Quantum bond vibrations in a C₁₈H₁₄ skeleton with two five-membered rings and one six-membered ring

In a Su–Schrieffer–Heeger model without Coulomb terms, 18 π electrons in all, each of spin ½, move on 18 carbon atoms, bonded along 1–2–3–4–5–6–7–8–9–10–11–12–13–9, 5–18–17–8, 10–16–15–14–11. The one-electron matrix h has −t on each of the 20 bonds, and each t is the coordinate of its own untruncated oscillator, with the potential (t − 1)²/κ and the quantum ω. In units of an unstrained bond's hopping, κ = 1 and ω = 0.2. Enclose the ground energy E, counted from the free oscillators' zero-point energy.

Bounds are rounded outwards (lower ones down, upper ones up), and both terms of a bond's energy are rounded so as to lower it. The tables' gaps come from the printed numbers.

At t = 1, det(x + h) = x(x − 1)(x + 1)(x¹⁵ − 19x¹³ + 144x¹¹ − 4x¹⁰ − 559x⁹ + 46x⁸ + 1184x⁷ − 188x⁶ − 1334x⁵ + 332x⁴ + 699x³ − 236x² − 110x + 42). The occupied Hückel levels are −2.456, −2.154, −1.750, −1.470, −1.239, −1.000, −0.913, −0.513, −0.444, which before rounding give −23.877. A Lewis structure that doubles 1–2, 3–4, 5–18, 6–7, 8–17, 9–13, 10–16, 11–12, 14–15, at t = 2, gives E ≤ −9·3 = −27.

At any geometry the electrons' energy is at least −tr|X|, with X = h − μ, and tr|X| ≤ tr(A + XA⁻¹X)/2 for every matrix A > 0. That is quadratic in the t's, so H lies above a set of softened harmonic oscillators. For μ = 0 and a diagonal A, each atom adds −A/2. A bond gains −ct², with c the mean of 1/A on its two atoms, and its ground energy is −c/(1 − κc) + (ω/2)(√(1 − κc) − 1).
A = 2.5, as in McClelland's bound, gives E ≥ −18·1.25 − 20(0.6667 + 0.0226) = −36.286. Better, take A = 1.9 on the one atom with one bond, 2.4 on the twelve atoms with two bonds and 2.8 on the five atoms with three bonds:
one bond of type 1–2: c = 215/456, 1 − κc = 241/456, energy −0.8922 − 0.0274
seven bonds of type 2–2: c = 5/12, 1 − κc = 7/12, energy −0.7143 − 0.0237
nine bonds of type 2–3: c = 65/168, 1 − κc = 103/168, energy −0.6311 − 0.0217
three bonds of type 3–3: c = 5/14, 1 − κc = 9/14, energy −0.5556 − 0.0199
So E ≥ −(1·1.9 + 12·2.4 + 5·2.8)/2 − 1·0.9196 − 7·0.738 − 9·0.6528 − 3·0.5755 = −36.0373.

From above, relaxing the bonds to t = 1 + κp, with p the bond order, moves the levels to −3.79, −3.42, −2.80, −2.39, −2.03, −1.70, −1.50, −1.02, −0.90, at an elastic cost of 7.754. From the unrounded levels, that determinant gives E ≤ −31.361, and mixing in states with one phonon and one electron–hole pair gives E ≤ −31.521 (40 ms). The unrounded levels' HOMO–LUMO gap goes from 0.444 to 1.053. The tables give upper minus lower bound relative to the upper bound's gain over Hückel, here 7.644. The choice A = |X|, with μ at the Fermi level, makes the inequality exact at one geometry. At the relaxed one its diagonal is 1.80, 2.28, 2.13, 2.13, 2.45, 2.17, 2.16, 2.46, 2.27, 2.28, 2.35, 2.07, 2.11, 1.98, 2.11, 2.04, 2.16, 2.17. The first two rows are worked above, and the last bound is a separate certificate with a full matrix A.
A | E ≥ | gap
a number | −36.286 | 62%
by number of bonds | −36.0373 | 59%
|X| with every t ≈ 1.59 | no bound: the oscillators are unstable | undefined
|X| at the relaxed geometry | no bound: the oscillators are unstable | undefined
optimized (50 ms) | −32.240 | 9.4%

The optimized A leaves frequencies of 0.24 to 0.80 times ω. Against the determinant it loses 0.879, 11% of that in the potential's minimum and 89% in zero-point energy, while the phonon admixture gains 0.160. Uncertified:
bonds | Hückel p | relaxed t | mean t in the lower bound
1–2 | 0.87 | 1.93 | 1.90
2–3 | 0.49 | 1.36 | 1.38
3–4 | 0.78 | 1.87 | 1.83
4–5 | 0.46 | 1.36 | 1.39
5–6, 5–18 | 0.57 | 1.61 | 1.57
6–7, 17–18 | 0.71 | 1.70 | 1.71
7–8, 8–17 | 0.57 | 1.59 | 1.56
8–9 | 0.46 | 1.40 | 1.43
9–10 | 0.46 | 1.69 | 1.48
9–13 | 0.57 | 1.35 | 1.52
10–11 | 0.54 | 1.46 | 1.47
10–16 | 0.55 | 1.36 | 1.54
11–12 | 0.50 | 1.30 | 1.48
11–14 | 0.54 | 1.76 | 1.55
12–13 | 0.70 | 1.88 | 1.70
14–15 | 0.65 | 1.43 | 1.62
15–16 | 0.65 | 1.84 | 1.63

one change | range of relaxed t | E ≥, relaxed A | E ≥, optimized A | E ≤ | gap
ω = 0.03 | as above | unstable | −31.538 | −31.388 | 2.0%
ω = 0.3 | as above | unstable | −32.620 | −31.590 | 13%
ω = 0.5 | as above | unstable | −33.326 | −31.710 | 21%
ω = 1 | as above | unstable | −34.905 | −31.949 | 37%
κ = 0.1 | 1.05 to 1.09 | −24.741 | −24.736 | −24.641 | 12%
κ = 0.2 | 1.09 to 1.18 | −25.600 | −25.586 | −25.404 | 12%
κ = 0.3 | 1.13 to 1.27 | −26.456 | −26.429 | −26.166 | 11%
κ = 1.2 | 1.33 to 2.13 | unstable | −33.897 | −33.096 | 8.7%
κ = 1.5 | 1.37 to 2.43 | unstable | −36.393 | −35.495 | 7.7%